A donor at the edge of a square quantum well in a magnetic field

An electron between hard walls at z = 0 and 1.5 has H = ½(p + A)² − 1/r, with r measured from z = 0 on the axis, and A = (−y, x), in effective atomic units. In the continuum, enclose E, the lowest level with L_z = 0, measured from (2/9)π² + 1.

Bounds are rounded outwards (lower ones down, upper ones up), with the costs Δ rounded down, and θ and the lowest K up. Percentages come from the printed bounds, and the one after “at most” is rounded up.

With ρ the distance in the plane, 1/r ≤ 1/ρ, and dropping the diamagnetic term gives the two-dimensional level n = 1/2, E ≥ −2 − 1, the last term being B(L_z − 1)/2.

Subband n is sin(nπz/1.5). The next six subbands, 2, 3, 4, 5, 6 and 7, cost 3, 8, 15, 24, 35 and 48 times (2/9)π² more than the lowest, or at least Δ = 6.57, 17.5, 32.8, 52.6, 76.7 and 105. Hydrogen's ground state and the diamagnetic inequality give ⟨1/r⟩ ≤ √(2⟨K⟩) for the whole kinetic energy K. The ratio of that bound to K's excess over the threshold falls as K grows. So in the higher subbands it is greatest at their lowest K, about 9.78, where it's √19.56/6.57 ≤ θ = 0.68. So 0.32Δ is left after the attraction. Let V(ρ) be the elements of 1/r from the lowest subband, with V₁ the diagonal one. Keeping that subband alone, the planar well of depth V₁ bounds E from above. Completing a square with each higher subband's remaining cost gives the deeper well W = V₁ + ΣV²/(0.32Δ), which bounds it from below. The table shows three of the V. Its W sums five, unrounded, and charges the rest of the variance to the sixth Δ.
ρ | 1/ρ | V₁ | V to 2 | V to 3 | V to 4 | variance of 1/r | W | 0.46/ρ + 0.156 + 0.5ρ²
0.06 | 16.7 | 1.60 | 0.73 | 0.40 | 0.29 | 0.90 | 1.90 | 7.82
0.09 | 11.1 | 1.58 | 0.70 | 0.36 | 0.25 | 0.75 | 1.84 | 5.27
0.1 | 10.0 | 1.57 | 0.69 | 0.35 | 0.24 | 0.70 | 1.82 | 4.76
0.2 | 5.00 | 1.47 | 0.56 | 0.23 | 0.13 | 0.39 | 1.63 | 2.48
0.3 | 3.33 | 1.36 | 0.45 | 0.15 | 0.072 | 0.23 | 1.46 | 1.73
0.4 | 2.50 | 1.25 | 0.35 | 0.088 | 0.039 | 0.14 | 1.32 | 1.39
0.6 | 1.67 | 1.07 | 0.22 | 0.029 | 0.013 | 0.051 | 1.09 | 1.10
0.9 | 1.11 | 0.856 | 0.12 | 0.0019 | 0.0041 | 0.014 | 0.863 | 1.07
1 | 1.00 | 0.800 | 0.097 | −0.0010 | 0.0033 | 0.0094 | 0.804 | 1.12
2 | 0.500 | 0.466 | 0.020 | −0.0028 | 0.0011 | 4.1e-4 | 0.466 | 2.39
The last column is proved to exceed W, so E ≥ −1 − 0.156 − 0.46²/(2·0.5²) ≥ −1.580. The mean squared separation along z is 2.25·(1/3 − 0.5/π²) ≈ 0.636, so far out V₁ ≈ 1/ρ − 0.318/ρ³.

Fine staircases put V₁'s level between −0.9658 and −0.9603, so E ≤ −0.9603. All the V² add up to the variance of 1/r in the lowest subband, so W's sum can stop after a few terms, with the remainder charged to the next Δ:
terms | next Δ | lower | gap/binding | seconds
0 | 6.57 | −1.0097 | 5.1% | 0.5
1 | 17.5 | −1.0050 | 4.7% | 0.5
2 | 32.8 | −1.0045 | 4.6% | 0.5
3 | 52.6 | −1.0044 | 4.6% | 0.5
5 | 105 | −1.0043 | 4.6% | 0.5
So one subband misses at most 4.6% of the binding energy, which is taken at the upper bound. The staircases' own error is 13% of the last gap.

The one-subband state has ⟨ρ⟩ ≈ 0.786 and ⟨V₁⟩ ≈ 0.989, and ⟨V²⟩/Δ is 0.075/6.57 ≈ 0.011 for 2, 0.0090/17.5 ≈ 5.1e-4 for 3, 0.0033/32.8 ≈ 1.0e-4 for 4, 0.0012/52.6 ≈ 2.3e-5 for 5 and 6.0e-4/76.7 ≈ 7.8e-6 for 6 (uncertified).

Scaling the whole geometry, with each E measured from its own subband:
width | θ | lower | upper | gap/binding
0.45 | 0.2 | −1.62872 | −1.62272 | 0.37%
0.9 | 0.4 | −1.2541 | −1.2396 | 1.2%
1.2 | 0.54 | −1.1055 | −1.0806 | 2.3%
1.5 | 0.68 | −1.0043 | −0.9603 | 4.6%
1.8 | over 0.75 | not tried | – | –